Weighted clusters for the spin-1/2 Heisenberg model on a six-coordinated tetragonal net, J = (−0.4, 1, 0.4)

Spins 1/2 sit on an infinite six-coordinated tetragonal net. Its 3D cell has two sites (A1, A2), and A1(1,1,0) is A1 shifted by (1,1,0) cells. Each cell's six bonds form three symmetry classes:
class 1, J₁ = −0.4: A1–A1(1,1,0), A2–A2(1,−1,0) (making chains)
class 2, J₂ = 1: A1–A1(1,0,0), A2–A2(0,1,0) (making chains)
class 3, J₃ = 0.4: A1–A2, A1–A2(0,0,−1) (making chains)
H = Σ J Sᵢ·Sⱼ counts each bond once, with ħ = 1. Bound the ground-state energy per site, e.

Bounds are rounded outwards (lower ones down, upper ones up). Unless stated otherwise, gaps and percentages come from the printed numbers.

Let c₁, c₂, c₃ be the means of ⟨S·S⟩ over each class. Then e = −0.4 c₁ + c₂ + 0.4 c₃. Adding angular momenta shows −c₁ ≥ −1/4 on a bond, 2c₂ ≥ −1 on a two-arm star (A1, A1(1,0,0), A1(−1,0,0)) and 2c₂ + c₃ ≥ −5/4 on a three-arm star (A1, A2, A1(1,0,0), A1(−1,0,0)). Multiplying by 0.4, 0.1 and 0.4 and summing gives e ≥ −0.7000.

Any state bounds e from above. These repeat a unit along the given cell vectors, perhaps with commuting or disjoint gates on top, so that interval arithmetic can evaluate them on the infinite lattice.
optimized unit | repeated by | e ≤
four unentangled spins | (1,1,0) (1,−1,0) (0,0,1) | −0.45 + 10⁻⁶
four spins with 12 commuting gates exp(−iθSᶻSᶻ), one a bond, in local axes | (1,1,0) (1,−1,0) (0,0,1) | −0.5467
two 10-site clusters | (3,1,0) (1,−3,0) (0,0,1) | −0.5327
one 16-site cluster joined by four 4-site gates | (2,2,0) (2,−2,0) (0,0,1) | −0.5456

For Anderson's cluster bound, spread one cell's total couplings, −0.8 for c₁, 2 for c₂ and 0.8 for c₃, over the matching terms in a cluster, to make an operator W. Averaged over its symmetry copies, ⟨W⟩ = 2e in the ground state, so e ≥ λ/2 for its lowest eigenvalue λ. The weights can be tuned, and other terms added with weights that cancel over equivalent places, since neither changes that average. These are six of 50 clusters tried with tuned weights, each the best trade-off of bound and simplicity in its size range, except V, picked as a weaker contrast:
I, A1 with five of its six neighbours and one further site: A1, A1(−1,0,0), A1(1,0,0), A1(−1,−1,0), A2, A2(0,0,−1), A1(0,−1,0)
II, A1 with its six neighbours and two further sites: A1, A1(−1,0,0), A1(1,0,0), A1(−1,−1,0), A1(1,1,0), A2, A2(0,0,−1), A1(0,−1,0), A1(−2,−1,0)
III, a class-1 bond with nine of its ten neighbours: A1, A1(1,1,0), A1(0,1,0), A1(−1,0,0), A1(1,0,0), A1(2,1,0), A1(−1,−1,0), A2, A2(0,0,−1), A2(1,1,0), A2(1,1,−1)
IV, a class-1 bond with its ten neighbours: A1, A1(1,1,0), A1(1,0,0), A1(0,1,0), A1(−1,0,0), A1(2,1,0), A1(−1,−1,0), A1(2,2,0), A2, A2(0,0,−1), A2(1,1,0), A2(1,1,−1)
V, A1 with its six neighbours and six further sites: A1, A1(1,0,0), A1(−1,0,0), A2, A2(0,0,−1), A1(1,1,0), A1(−1,−1,0), A1(0,1,0), A1(0,−1,0), A1(2,1,0), A1(−2,−1,0), A1(2,2,0), A1(−2,−2,0)
VI, a class-1 bond with its ten neighbours and four further sites: A1, A1(1,1,0), A1(1,0,0), A1(0,1,0), A1(−1,0,0), A1(2,1,0), A1(−1,−1,0), A1(2,2,0), A1(0,−1,0), A1(1,2,0), A2, A2(0,0,−1), A2(1,1,0), A2(1,1,−1), A1(2,0,0), A1(−1,1,0)

The table has certified lower bounds on e, with the number of free weights in brackets. The gap is from a row's best bound to the best trial state's energy, relative to that energy's magnitude, 0.5467.
cluster | sites | bonds by class | equal weights | tuned weights | added pair terms | added four-site terms | gap | seconds
I | 7 | 2+3+2 | −0.6939 | −0.6440 (3) | −0.6337 (6) | −0.6334 (9) | 16% | 0.1
II | 9 | 4+4+2 | −0.6566 | −0.6240 (6) | −0.6161 (14) | −0.6156 (60) | 13% | 1
III | 11 | 4+4+4 | −0.6312 | −0.6129 (7) | −0.6057 (22) | not run | 11% | 0.8
IV | 12 | 5+4+4 | −0.6334 | −0.6129 (3) | −0.6052 (9) | −0.6051 (38) | 11% | 3
V | 13 | 8+6+2 | −0.6703 | −0.6195 (5) | −0.6092 (15) | not run | 11% | 2
VI | 16 | 7+8+4 | −0.7021 | −0.6095 (6) | −0.5937 (24) | not run | 8.6% | 35
On VI, tuned weights close 60% of the gap from −0.7021 and added pair terms 10%. The 12 sites of IV beat the 13 of V by 0.0041.

Number the sites of III from 1 to 11. Each row's terms share its weight evenly.
for | terms | equal weight | mean in a ground state of that W | tuned weight
c₁ | 1–2 | −0.2 | 0.144 | −1.09
c₁ | 1–7 | −0.2 | 0.229 | 0
c₁ | 3–4 | −0.2 | 0.197 | 0.15
c₁ | 5–6 | −0.2 | 0.197 | 0.14
c₂ | 1–4 | 0.5 | −0.449 | 0.5
c₂ | 1–5 | 0.5 | −0.449 | 0.5
c₂ | 2–3 | 0.5 | −0.457 | 0.5
c₂ | 2–6 | 0.5 | −0.457 | 0.5
c₃ | 1–8, 1–9 | 0.4 | −0.261 | 0.4
c₃ | 2–10, 2–11 | 0.4 | −0.248 | 0.4
Equal weights let c₁ be 0.144 on 1–2 but 0.229 on the equivalent 1–7. Tuning gives these two terms the weights −1.1 and 0, and both means become 0.183 in a mixture of the tuned W's lowest states. For total Sᶻ = 3/2, 5/2, 7/2, 9/2, 11/2, W's lowest levels are −1.2257, −1.2257, −1.2257, −0.4131, 0.5000, and no other sector goes below the least of them. With these rounded weights, interval Cholesky factorization proves W ≥ −1.2257, so e ≥ −0.6129.

That optimum still tells apart operators that the lattice makes equivalent. Added terms equalize the sets (a), (b) and (c) in turn, each the best of up to four tried, using eight of the 15 further free weights.
set | added terms | mean just before its turn | weight
(a) | S·S on 3–5 | 0.186 | −0.087
(a) | S·S on 8–10, 9–11 | 0.236 | 0.087
(b) | S·S on 3–8, 3–9 | 0.193 | −0.098
(b) | S·S on 3–10, 3–11 | 0.229 | 0.079
(b) | S·S on 4–8, 4–9 | 0.229 | 0.011
(b) | S·S on 5–8, 5–9 | 0.229 | 0.045
(b) | S·S on 5–10, 5–11 | 0.193 | −0.089
(b) | S·S on 6–10, 6–11 | 0.229 | 0.052
(c) | S·S on 1–10, 1–11 | −0.184 | 0.008
(c) | S·S on 2–8, 2–9 | −0.185 | 0.008
(c) | S·S on 7–8, 7–9 | −0.261 | −0.016
The ten earlier weights are now −1.144, −0.023, 0.185, 0.182, 0.498, 0.513, 0.503, 0.486, 0.394, 0.406. With this rounding, W ≥ −1.2184, so e ≥ −0.6092, a gain of 0.0037. With unrounded weights, the three steps bring 29.5%, 65.6% and 4.9% of the gain. The table's −0.6057 comes from a separate certificate, with all 22 free weights tuned to seven decimals.

The best lower bound is the table's entry for VI with added pair terms, whose certificate isn't printed. So −0.5937 ≤ e ≤ −0.5467, which is 0.0967 to 0.1437 below the unentangled state's −0.45. Quantum Monte Carlo on 1152 sites at temperature 1/40 gives an uncertified −0.5582 ± 0.0001, 76% of the way from the lower bound to the upper.
uncertified mean | optimum of cluster VI | best trial state | difference × coefficient in e
c₁ | 0.1852 | 0.1936 | −0.0034
c₂ | −0.4196 | −0.3724 | 0.0472
c₃ | −0.2500 | −0.2422 | 0.0031
The last column adds up to 0.0469, which differs from cluster VI's gap of 0.0470 owing to rounding.

Retuning cluster IV, without added terms, at other values of J₁ gives these bounds, beside its uncertified means:
J₁ | e ≥ | c₁ | c₂ | c₃
−1 | −0.7390 | 0.23 | −0.41 | −0.25
−0.8 | −0.6945 | 0.22 | −0.42 | −0.25
−0.6 | −0.6520 | 0.21 | −0.43 | −0.25
−0.2 | −0.5801 | 0.14 | −0.46 | −0.24
0 | −0.5632 | 0.00 | −0.47 | −0.23
0.4 | −0.6355 | −0.25 | −0.43 | −0.25
Used as a trial state at another J₁, the original ground state has energy e + (c₁)(J₁ + 0.4), which can't be below that row's bound. Since e ≤ −0.5467, J₁ = 0 gives c₁ ≥ (−0.5632 + 0.5467)/0.4 ≥ −0.042.